A lower bound from overlapping impurity models for a C₂₄H₁₄ hydrocarbon with two pentagons and four hexagons in the Hubbard model

The molecule is C₂₄H₁₄, with the SMILES C1=CC2=CC=C3C(=CC=C4C=CC5=C6C=CC=C6C=CC5=C43)C2=C1. Its 24 carbons, numbered in that order, have one π orbital each, and the 29 bonds are 1–2–…–22, 23–24, 1–24, 3–23, 6–22, 7–23, 10–22, 13–21 and 14–18. The Hamiltonian is H = −Σ tᵢⱼhᵢⱼ + U Σ nᵢ↑nᵢ↓, where hᵢⱼ = Σσ (c†ᵢσ cⱼσ + h.c.) hops along a bond. The hopping tᵢⱼ is 0.9 on 3–23, 6–7, 10–22, 13–21 and 14–18, and 1 on the other bonds, with U = 4.

We bound E₀, the lowest energy of this finite lattice model with 24 π electrons, by writing H as small impurity models plus free electrons.

Bounds are rounded outwards (lower ones down, upper ones up). Gaps and their percentages come from the printed numbers.

The Hückel levels are −2.502, −2.325, −2.062, −1.654, −1.610, −1.433, −1.268, −1.086, −0.853, −0.686, −0.458, −0.393, −0.247, 0.618, 0.737, 1.032, 1.237, 1.379, 1.522, 1.710, 1.746, 1.904, 2.219 and 2.475, so 24 free electrons close a shell below a gap of 0.146. The best determinant found, with Sᶻ = 1, gives −12.222 and a matrix-product state of bond dimension 320 gives E₀ ≤ −15.071. The difference, 2.849, serves as the correlation energy.

Let P be the spin-summed density matrix of free electrons at a temperature τ. For τ = 1, the best of seven tried for single atoms, the chemical potential is −0.004 and the occupations, each rounded from its full value, are 1.85, 1.82, 1.77, 1.68, 1.67, 1.61, 1.56, 1.49, 1.40, 1.33, 1.22, 1.19, 1.12, 0.70, 0.65, 0.52, 0.45, 0.40, 0.36, 0.31, 0.30, 0.26, 0.20 and 0.15. In P, atom i is tied to just one other orbital, its bath fᵢ ∝ Σ Pᵢⱼcⱼ over j ≠ i. Since 4n↑n↓ = 2(n − 1)² + 2(n − 1), we take from H, for each atom, the two-orbital piece 2(nᵢ − 1)² − vΣσ(c†ᵢσfᵢσ + h.c.) + a(nᵢ − 1) + b(Σσ f†ᵢσfᵢσ − 1), with fᵢ normalized. What remains has no interaction, and the lowest energies of all the parts add up to a lower bound, although the fᵢ overlap. A piece's lowest energy is taken over all electron numbers. Below, fᵢ is row i of 100P, rounded and without its smallest entries, for the first of the equivalent atoms; v, a and b are tuned; and the slack is the piece's mean in the symmetry-averaged trial state less its bound.

atoms | fᵢ ∝ | v | a | b | energy ≥ | slack
1, 16 | 41c₂ + 41c₂₄ − 3c₄ − 2c₃ − 2c₇ − 2c₂₃ | 0.61 | 0.06 | 0.11 | −0.5777 | 0.114
2, 17 | 41c₁ + 39c₃ − 3c₂₃ − 2c₅ − 2c₇ − 2c₂₄ | 0.59 | 0.1 | 0.13 | −0.5469 | 0.179
3, 18 | 39c₂ + 39c₄ + 33c₂₃ − 4c₆ − 3c₂₄ − 2c₁ − 2c₈ | 0.7 | 0.07 | 0.11 | −0.7206 | 0.178
4, 19 | 41c₅ + 39c₃ − 4c₇ − 3c₁ − 2c₂₂ − 2c₂₄ | 0.6 | 0.06 | 0.03 | −0.5622 | 0.119
5, 20 | 41c₄ + 39c₆ − 4c₂₃ − 2c₂ − 2c₈ − 2c₁₀ − 2c₂₁ | 0.61 | 0.07 | 0.04 | −0.5776 | 0.133
6, 21 | 39c₅ + 37c₂₂ + 33c₇ − 4c₃ − 4c₉ − 2c₁₁ − 2c₁₃ − 2c₂₀ − 2c₂₄ | 0.69 | 0.07 | 0.05 | −0.7043 | 0.153
7, 13 | 39c₈ + 37c₂₃ + 33c₆ − 4c₄ − 4c₁₀ − 2c₁ − 2c₂ − 2c₂₁ | 0.69 | 0.07 | 0.05 | −0.7043 | 0.159
8, 12 | 41c₉ + 39c₇ − 4c₂₂ − 2c₃ − 2c₅ − 2c₁₁ − 2c₂₄ | 0.6 | 0.06 | 0.03 | −0.5622 | 0.119
9, 11 | 41c₈ + 39c₁₀ − 4c₆ − 2c₁₂ − 2c₂₁ − 2c₂₃ | 0.62 | 0.08 | 0.04 | −0.5931 | 0.122
10 | 39c₉ + 39c₁₁ + 33c₂₂ − 4c₇ − 4c₁₃ − 2c₅ − 2c₂₀ | 0.69 | 0.07 | 0.05 | −0.7043 | 0.157
14, 23 | 39c₁₅ + 37c₁₃ + 33c₁₈ − 4c₂₀ − 3c₁₇ − 2c₁₁ − 2c₁₆ − 2c₂₂ | 0.68 | 0.07 | 0.11 | −0.6882 | 0.180
15, 24 | 41c₁₆ + 39c₁₄ − 3c₁₈ − 2c₁₂ − 2c₁₇ − 2c₁₉ − 2c₂₁ | 0.61 | 0.08 | 0.13 | −0.5777 | 0.189
22 | 37c₆ + 37c₂₁ + 33c₁₀ − 4c₈ − 4c₁₂ − 2c₄ − 2c₁₄ − 2c₁₉ − 2c₂₃ | 0.67 | 0.07 | 0.05 | −0.6721 | 0.171

The 24 pieces add up to at least −15.006. H's one-body matrix less theirs has eigenvalues e = −0.898, −0.812, −0.611, −0.359, −0.293, −0.239, −0.207, −0.155, −0.120, −0.098, −0.088, −0.086, −0.085, −0.079 (twice), −0.071, −0.069, −0.047, −0.014, 0.009, 0.037, 0.110, 0.278 and 0.495, and the remainder is Σ e(n − 1) over those orbitals. With 24 electrons Σ e(n − 1) is at least −4.452, so E₀ ≥ −4.452 − 15.006 = −19.458. The 24 pieces' slacks add up to 3.618, which is 82% of the 4.387 between this and the upper bound. The pieces take so much hopping that the gap at the Fermi level shrinks from 0.146 to almost nothing in the remainder.

With P unrounded, τ sets how far the baths reach. A piece can also be a bond with its baths (orthogonalized to it and each other), any one-body terms and tuned shares of U. Each bound is found and verified in about 0.7 s for atoms and 3.1 s for bonds, and gaps are shares of the correlation energy.

τ | neighbours' share of Σ Pᵢⱼ², i ≠ j | E₀ ≥ from 24 atoms | gap | E₀ ≥ from 29 bonds | gap
0.1 | 88% | −21.655 | 231% | −19.654 | 161%
0.2 | 90% | −21.226 | 216% | −19.191 | 145%
0.3 | 92% | −20.852 | 203% | −18.721 | 128%
0.5 | 95% | −20.101 | 177% | −17.810 | 96%
0.7 | 98% | −19.691 | 162% | −17.335 | 79%
1 | 99% | −19.506 | 156% | −17.046 | 69%
2 | 99.9% | −19.595 | 159% | −17.315 | 79%

Without baths, the bounds and gaps are −32.519 (612%) for atoms, −27.539 (438%) for bonds, −21.807 (236%) for triples and −18.386 (116%) for connected sets of four. At best, −17.046 ≤ E₀ ≤ −15.071. At other U, the best of those temperatures give:

U | best determinant | E₀ ≤ | τ | E₀ ≥ from atoms | gap | τ | E₀ ≥ from bonds | gap
0.5 | −29.648 | −29.739 | 0.2 | −30.228 | 537% | 0.1 | −30.005 | 292%
1 | −26.640 | −27.015 | 0.2 | −28.141 | 300% | 0.3 | −27.619 | 161%
2 | −20.758 | −22.177 | 0.5 | −24.747 | 181% | 0.5 | −23.458 | 90%
8 | −6.402 | −8.485 | 2 | −12.646 | 200% | 2 | −10.066 | 76%